Γ₈⊗t₂ Jahn–Teller model with anharmonicity: bounds on ⟨N⟩

An electronic quartet is coupled to three degenerate vibrations aᵢ through Hermitian 4×4 matrices with ΓᵢΓₖ + ΓₖΓᵢ = 2δᵢₖ. Their number of quanta, N = Σaᵢ†aᵢ, has no cut-off, and in units of one quantum
H = N + 0.2N(N − 1) + ΣᵢΓᵢ(aᵢ + aᵢ†).
Enclose ⟨N⟩ in the lowest of the states that H connects to a state of one quantum that ΣΓᵢaᵢ annihilates.

Bounds are rounded outwards (lower ones down, upper ones up), and pivots are rounded down. Widths come from the printed numbers.

With A = ΣΓᵢaᵢ, anticommutation gives AA† + A†A = 2N + 3. So repeated A† generates a chain from N = 1, along which A†A takes the values 0, 5, 2, 7, 4, …. In this chain d(n) = ⟨n|H|n⟩ and β(n) = ⟨n−1|H|n⟩², counting sites from 0.
d(2j) = (2j+1) + 0.2(2j+1)(2j) = 0.8j² + 2.4j + 1, β(2j) = 2j.
d(2j+1) = (2j+2) + 0.2(2j+2)(2j+1) = 0.8j² + 3.2j + 2.4, β(2j+1) = 2j+5.
Thus d = 1, 2.4, 4.2, 6.4, 9, 12, 15.4, 19.2, … and β = 0, 5, 2, 7, 4, 9, 6, 11, ….

The lowest state is a trial state for H + εN, whose lowest level therefore obeys E(ε) ≤ E(0) + ε⟨N⟩. So E(0) is needed from above, and E(±ε) from below. The state ψ = (200, −164, 58, −23, 5, −1) has Σψ² = 70815 and Σdψ² = 40000 + 64550.4 + 14128.8 + 3385.6 + 225 + 12 = 122301.8, and the links subtract 2(32800√5 + 9512√2 + 1334√7 + 115√4 + 5√9) ≥ 181138.9, so ⟨H⟩ ≤ (122301.8 − 181138.9)/70815 ≤ −0.8308. Its own value of N, (40000 + 53792 + 10092 + 2116 + 125 + 6)/70815 ≈ 1.50, is no bound.

For ε = 0.05, d(2j) = 0.8j² + 2.5j + 1.05 and d(2j+1) = 0.8j² + 3.3j + 2.5. For any weight q > 0, a link can lower the energy by at most qψ(n)² + (β/q)ψ(n−1)², by a completed square. So H ≥ diag R, with R(n) = d(n) − q(n) − β(n+1)/q(n+1) and q(0) = 0. The weights q(2j) = 2(2j) and q(2j+1) = 0.8(2j+5) give
R(2j) = 0.8j² + 2.5j + 1.05 − 2(2j) − 1.25 = 0.8j² − 1.5j − 0.2,
R(2j+1) = 0.8j² + 3.3j + 2.5 − 0.8(2j+5) − 0.5 = 0.8j² + 1.7j − 2.
Beyond site 5, R(n) ≥ R(6) = 2.5 ≥ x = −0.7565, so there the pivots of H − x, eliminated inwards by p(n) = d(n) − x − β(n+1)/p(n+1), are at least q(n). From q(6) = 12, rounding down:
p(5): 13.0565 − 6/12 → 12.5565
p(4): 10.0065 − 9/12.5565 → 9.2897
p(3): 7.3565 − 4/9.2897 → 6.9259
p(2): 5.1065 − 7/6.9259 → 4.0958
p(1): 3.2565 − 2/4.0958 → 2.7681
p(0): 1.8065 − 5/2.7681 → 0.0002
All are positive, so E(0.05) ≥ −0.7565.

For ε = −0.05, d(2j) = 0.8j² + 2.3j + 0.95 and d(2j+1) = 0.8j² + 3.1j + 2.3. The same q gives R(2j) = 0.8j² − 1.7j − 0.3 and R(2j+1) = 0.8j² + 1.5j − 2.2. Beyond site 5, R(n) ≥ R(6) = 1.8 ≥ x = −0.9062, and from q(6) = 12:
p(5): 12.6062 − 6/12 → 12.1062
p(4): 9.6562 − 9/12.1062 → 8.9127
p(3): 7.1062 − 4/8.9127 → 6.6574
p(2): 4.9562 − 7/6.6574 → 3.9047
p(1): 3.2062 − 2/3.9047 → 2.6939
p(0): 1.8562 − 5/2.6939 → 0.0001
So E(−0.05) ≥ −0.9062.

Hence ⟨N⟩ ≥ (−0.7565 + 0.8308)/0.05 = 1.486 and ⟨N⟩ ≤ (−0.8308 + 0.9062)/0.05 = 1.508. With more digits in the energies, and ⟨N⟩ ≈ 1.50 as the scale:
last site kept | ε | lower | upper | width/⟨N⟩
2 | ±0.1 | 0.97 | 2.01 | 0.69
2 | ±0.01 | −3.6 | 6.6 | 6.8
2 | ±0.001 | −49 | 52 | 67
5 | ±0.1 | 1.484 | 1.511 | 0.018
5 | ±0.01 | 1.4949 | 1.4995 | 0.0031
5 | ±0.001 | 1.487 | 1.508 | 0.014
8 | ±0.1 | 1.484 | 1.511 | 0.018
8 | ±0.01 | 1.4959 | 1.4985 | 0.0017
8 | ±0.001 | 1.49704 | 1.49731 | 1.8e-4

The curvature −E″(0) ≈ 0.26 adds about 0.26|ε| to the width at small ε, while errors in the energies are divided by |ε|. From the row with last site 8 and ε = ±0.001, 1.49704 ≤ ⟨N⟩ ≤ 1.49731.